A sum of squares for a compass model on an infinite triangular tube

Each site has a spin ½ with Pauli matrices X, Y, Z, and a string is a product of these. H is the sum of h over all shifts of the site numbers by multiples of 3. Enclose the ground-state energy per cell, e₀, for
  (a) h = X₁X₂ + Z₁Z₃ + Y₁Y₄ + Y₂Y₃ + Z₂Z₅ + X₃X₆
  (b) h = −Z₁Z₂ − Y₁Y₃ − X₁X₄ − X₂X₃ − Y₂Y₅ − Z₃Z₆

Bounds are rounded outwards (lower ones down, upper ones up). Unless stated otherwise, percentages come from the rounded numbers as printed.

(a) Giving each term its own lowest eigenvalue, e₀ ≥ −6. The aim is to write the energy as a constant plus squares A†A, whose means cannot be negative. H is unchanged by shifts. Average the ground state over them, and write ≃ between operators that then have equal means. In A†A, two strings with real coefficients leave a cross term only if they commute, and a relative factor i reverses that. Take
  A₁ = 10 + 4X₃X₆ + 2X₄X₅ + 3Z₄Z₆ + 4Y₄Y₇ + 2Y₅Y₆ − iX₁Y₂Z₅
    A₁†A₁ = 150 + 80X₃X₆ + 40X₄X₅ + 60Z₄Z₆ + 80Y₄Y₇ + 40Y₅Y₆ + 16X₃X₄X₅X₆ + 32X₃Y₄X₆Y₇ − 4X₁Y₂X₄Y₅ + 16Y₄Y₅Y₆Y₇ + 4X₁Y₂X₅Y₆ ≃ 150 + 80X₃X₆ + 40X₁X₂ + 60Z₁Z₃ + 80Y₁Y₄ + 40Y₂Y₃ + 16X₃X₄X₅X₆ + 32X₃Y₄X₆Y₇ − 4X₁Y₂X₄Y₅ + 16Y₁Y₂Y₃Y₄ + 4X₁Y₂X₅Y₆
  A₂ = 4Y₁Y₄ − 6Y₂Y₃ − 2iY₁Z₄X₅ − 5iX₂Y₃Z₅
    A₂†A₂ = 81 − 48Y₁Y₂Y₃Y₄ + 16X₄X₅ + 60Z₂Z₅ ≃ 81 − 48Y₁Y₂Y₃Y₄ + 16X₁X₂ + 60Z₂Z₅
  A₃ = 8X₃X₆ − 3X₄X₅ − 6Y₄Y₇ + 3iY₂Z₃X₆ − 4iZ₁Y₃X₆
    A₃†A₃ = 134 − 48X₃X₄X₅X₆ − 96X₃Y₄X₆Y₇ + 48Y₂Y₃ + 64Z₁Z₃
  A₄ = 6 + 5Z₂Z₅ + 2X₄X₅ + 2Y₅Y₆ + iX₁Y₂Z₅
    A₄†A₄ = 70 + 60Z₂Z₅ + 24X₄X₅ + 24Y₅Y₆ + 10X₁X₂ + 4X₁Y₂X₄Y₅ − 4X₁Y₂X₅Y₆ ≃ 70 + 60Z₂Z₅ + 34X₁X₂ + 24Y₂Y₃ + 4X₁Y₂X₄Y₅ − 4X₁Y₂X₅Y₆
Let W = 3A₁†A₁ + A₂†A₂ + A₃†A₃ + 3A₄†A₄, and compare it with the energy term by term:
operator | coefficient in W | in 240h
X₁X₂ | 3·40 + 16 + 3·34 = 238 | 240
Z₁Z₃ | 3·60 + 64 = 244 | 240
Y₁Y₄ | 3·80 = 240 | 240
Y₂Y₃ | 3·40 + 48 + 3·24 = 240 | 240
Z₂Z₅ | 60 + 3·60 = 240 | 240
X₃X₆ | 3·80 = 240 | 240
X₃X₄X₅X₆ | 3·16 − 48 = 0 | 0
X₃Y₄X₆Y₇ | 3·32 − 96 = 0 | 0
X₁Y₂X₄Y₅ | 3·(−4) + 3·4 = 0 | 0
Y₁Y₂Y₃Y₄ | 3·16 − 48 = 0 | 0
X₁Y₂X₅Y₆ | 3·4 + 3·(−4) = 0 | 0
1 | 3·150 + 81 + 134 + 3·70 = 875 | 0
So 240h ≃ W − 875 + 2X₁X₂ − 4Z₁Z₃. As ⟨W⟩ ≥ 0 and no string's mean exceeds 1 in size, e₀ ≥ (−875 − 2 − 4)/240 = −881/240 ≥ −3.6709.

For an upper bound, take these blocks side by side (unnormalized, with Z = 1 on ↑), repeated every six sites:
  7i|↓↑↑⟩ − |↓↑↓⟩ + 7|↓↓↑⟩ − i|↓↓↓⟩ on sites 2, 4 and 5, with ⟨X₂⟩ = ⟨Y₂⟩ = ⟨Z₄⟩ = ⟨Y₅⟩ = 0, ⟨Z₂⟩ = −1, ⟨Y₄⟩ = ⟨Z₂Z₅⟩ = −24/25, ⟨Z₅⟩ = 24/25, ⟨X₄X₅⟩ = −7/25
  −3i|↑↑↑⟩ + 4i|↑↑↓⟩ + 4|↑↓↑⟩ − 3|↑↓↓⟩ − 3i|↓↑↑⟩ + 4i|↓↑↓⟩ + 4|↓↓↑⟩ − 3|↓↓↓⟩ on sites 6, 7 and 9, with ⟨X₆⟩ = 1, ⟨Y₆⟩ = ⟨Z₆⟩ = ⟨X₇⟩ = ⟨Y₉⟩ = 0, ⟨Y₇⟩ = 24/25, ⟨X₉⟩ = ⟨X₆X₉⟩ = −24/25, ⟨Z₇Z₉⟩ = −7/25
A term's mean is the product of its parts' means in the blocks. The terms of h and of its shift by 3 give e₀ ≤ [−7/25 + (24/25)·(−24/25) − 24/25 − 24/25 − 7/25 + (−24/25)·(24/25) + (24/25)·(−1) − 24/25]/2 = −3.1216.

Hence −3.6709 ≤ e₀ ≤ −3.1216, a gap of 18% of the trial energy's depth below the spectrum's mean (at 0). A ring of 12 sites gives −3.399 (uncertified). Of the unrounded lower bound's slack in that ring, in shares rounded to add up, the squares in turn hold 33%, 20%, 23%, 14%, and the leftover terms 10%.

(b) Term by term, e₀ ≥ −6. Average as before. Take
  A₁ = 5 − 4Y₂Y₅ − 2Z₄Z₅ − 2X₅X₆
    A₁² = 49 − 40Y₂Y₅ − 20Z₄Z₅ − 20X₅X₆ ≃ 49 − 40Y₂Y₅ − 20Z₁Z₂ − 20X₂X₃
  A₂ = 4 − 5X₁X₄ − 2iY₁Z₂X₄ + 2iZ₁Y₃X₄
    A₂†A₂ = 49 − 40X₁X₄ − 20Z₁Z₂ − 20Y₁Y₃
  A₃ = 4Z₃ − 5Z₆ − 2iY₄X₆ + 2iX₅Y₆
    A₃†A₃ = 49 − 40Z₃Z₆ − 20Y₄Y₆ − 20X₅X₆ ≃ 49 − 40Z₃Z₆ − 20Y₁Y₃ − 20X₂X₃
Let W = A₁² + A₂†A₂ + A₃†A₃:
operator | in W | in 40h
Z₁Z₂ | −20 − 20 = −40 | −40
Y₁Y₃ | −20 − 20 = −40 | −40
X₁X₄ | −40 | −40
X₂X₃ | −20 − 20 = −40 | −40
Y₂Y₅ | −40 | −40
Z₃Z₆ | −40 | −40
1 | 49 + 49 + 49 = 147 | 0
So 40h ≃ W − 147. As ⟨W⟩ ≥ 0, e₀ ≥ −3.675.

For an upper bound, take the state, repeated every three sites:
  (1 + i)|↑↑↑⟩ + 7i|↑↑↓⟩ + (1 + i)|↑↓↑⟩ + 5|↑↓↓⟩ + (−1 + i)|↓↑↑⟩ − 5i|↓↑↓⟩ + (1 − i)|↓↓↑⟩ − 7|↓↓↓⟩ on sites 1, 2 and 3, with ⟨X₁⟩ = ⟨Y₂⟩ = ⟨Z₃⟩ = −35/39, ⟨Y₁Y₃⟩ = ⟨Z₁Z₂⟩ = ⟨X₂X₃⟩ = 4/13
This gives ⟨h⟩ = −4/13 − 4/13 − (−35/39)·(−35/39) − 4/13 − (−35/39)·(−35/39) − (−35/39)·(−35/39) = −1693/507 ≤ −3.3392.

Hence −3.675 ≤ e₀ ≤ −3.3392, a gap of 10% of the trial energy's depth below the spectrum's mean (at 0). A ring of 12 sites gives −3.394. The squares hold 34%, 33%, 33%.